The ⁵P terms of g⁶ with Coulomb repulsion on a sphere: a test of Hund's first rule by pair counting

Six electrons occupy the 18 states of one l = 4 shell, without spin–orbit coupling. With n_λ the number of pairs of orbital angular momentum λ,
H = 100 n₀ + 17 n₁ + 20 n₂ − 7 n₃ − n₄ − 17 n₅ − 6 n₆ − 18 n₇ + 20 n₈,
scaled and rounded from Coulomb repulsion on a sphere's surface, less its monopole part. Bound E, the lowest of the three ⁵P terms, and compare it with the term that Hund's rules pick.

Bounds are rounded outwards (lower ones down, upper ones up), and the distance to Hund's term up. Gaps and percentages come from the printed numbers.

Hund's term ⁷M occurs once and contains the determinant with m = 4, 3, 2, 1, 0, −1 up. That has n₁ = 1, n₃ = 7/3, n₅ = 170/39 and n₇ = 95/13, so E(⁷M) ≈ −204.97.

Minimizing ⟨H⟩ over mean n_λ ≥ 0, under conditions that every state obeys, bounds E from below. Of the 15 pairs, spin 2 makes Y = n₁ + n₃ + n₅ + n₇ = S(S + 1)/2 + 3·6·4/8 = 12 triplets. L = 1 fixes X = 2 n₁ + 6 n₂ + 12 n₃ + 20 n₄ + 30 n₅ + 42 n₆ + 56 n₇ + 72 n₈ at 2 + 6·4·20 = 482. So E ≥ −221.1, at n₄ = 2/11, n₅ = 12 and n₆ = 31/11. The squares of the charge and spin multipoles of rank k ≤ 8 can't be negative: G_k = 6 + 2 Σ R_k n_λ ≥ 0 and G′_k = 18 + 2 (Σ_(λ odd) − 3 Σ_(λ even)) R_k n_λ ≥ 0, with the 6j symbol R_k = 9(−1)^λ{4 4 λ; 4 4 k}. With v particles unpaired (the seniority), the quasi-spin Casimir gives n₀ = (6 − v)(14 − v)/36. Only v = 6 occurs here, so n₀ = 0.

Each step imposes the violated condition that raises the bound most. Bounds come from the unrounded minima.
1. G₂ = 6 + (1540 n₀ + 1309 n₁ + 883 n₂ + 334 n₃ − 230 n₄ − 665 n₅ − 791 n₆ − 392 n₇ + 784 n₈)/770 is −7.31 there. Imposing G₂ ≥ 0 gives E ≥ −182.8, at n₃ = 103/36, n₄ = 3, n₅ ≈ 4.77 and n₇ = 227/52. In its place, G₆ (which was −2.8) would give −208.3.
Now all 16 hold. The linear program's multipliers give a certificate, in which no term after the first is negative in this sector. Using Σ n_λ = 15,
H = −85529/468 + (3304/39) n₀ + (197/13) n₁ + (413/39) n₂ + (80/39) n₆ + (58/3) n₈ + (4235/702) G₂ − (148/13) (Y − 12) − (113/936) (X − 482) ≥ −85529/468.

The best ⁵P vector in 88 determinants, with n_λ ≈ 0, 0.96, 0.26, 3.29, 0.95, 3.44, 1.78, 4.30, 0.01, gives E ≤ −148.9. Its excess of 33.9 over −182.8 comes from the certificate's terms (multiplier times value in the unrounded state), led by (197/13)·0.964 for n₁ (43%), (4235/702)·2.09 for G₂ (37%), (80/39)·1.78 for n₆ (11%) and (413/39)·0.255 for n₂ (8%). The linear program (2 ms) leaves a gap of 60% of 56.1, that vector's distance to ⁷M. For O cubic in the fermion operators, O†O + OO† ≥ 0 has no three-body part. These T1 and T2 conditions (0.1 s) raise the bound to −165.4 (gap 29%).
So 39.5 ≤ E − E(⁷M) ≤ 56.1, with the lower bound from the run with T1 and T2, whose own certificate isn't printed. The ⁵P terms obey Hund's first rule, as is proved from step 1 on.

Lower and upper bounds on the lowest term of each of these types, measured from ⁷M:
term | how many | linear program | + T1, T2 | at most
⁵S | 2 | 22.3 | 40.3 | 76.6
⁵P | 3 | 22.1 | 39.5 | 56.1
⁵D | 8 | 21.6 | 38.5 | 55.1
⁵F | 7 | 20.9 | 37.4 | 58.1
⁵G | 10 | 19.9 | 36.2 | 52.0
⁵H | 9 | 18.7 | 34.9 | 51.7
⁵I | 10 | 17.3 | 33.5 | 52.3
⁵K | 8 | 16.8 | 31.8 | 47.3
⁵L | 8 | 16.3 | 30.2 | 49.1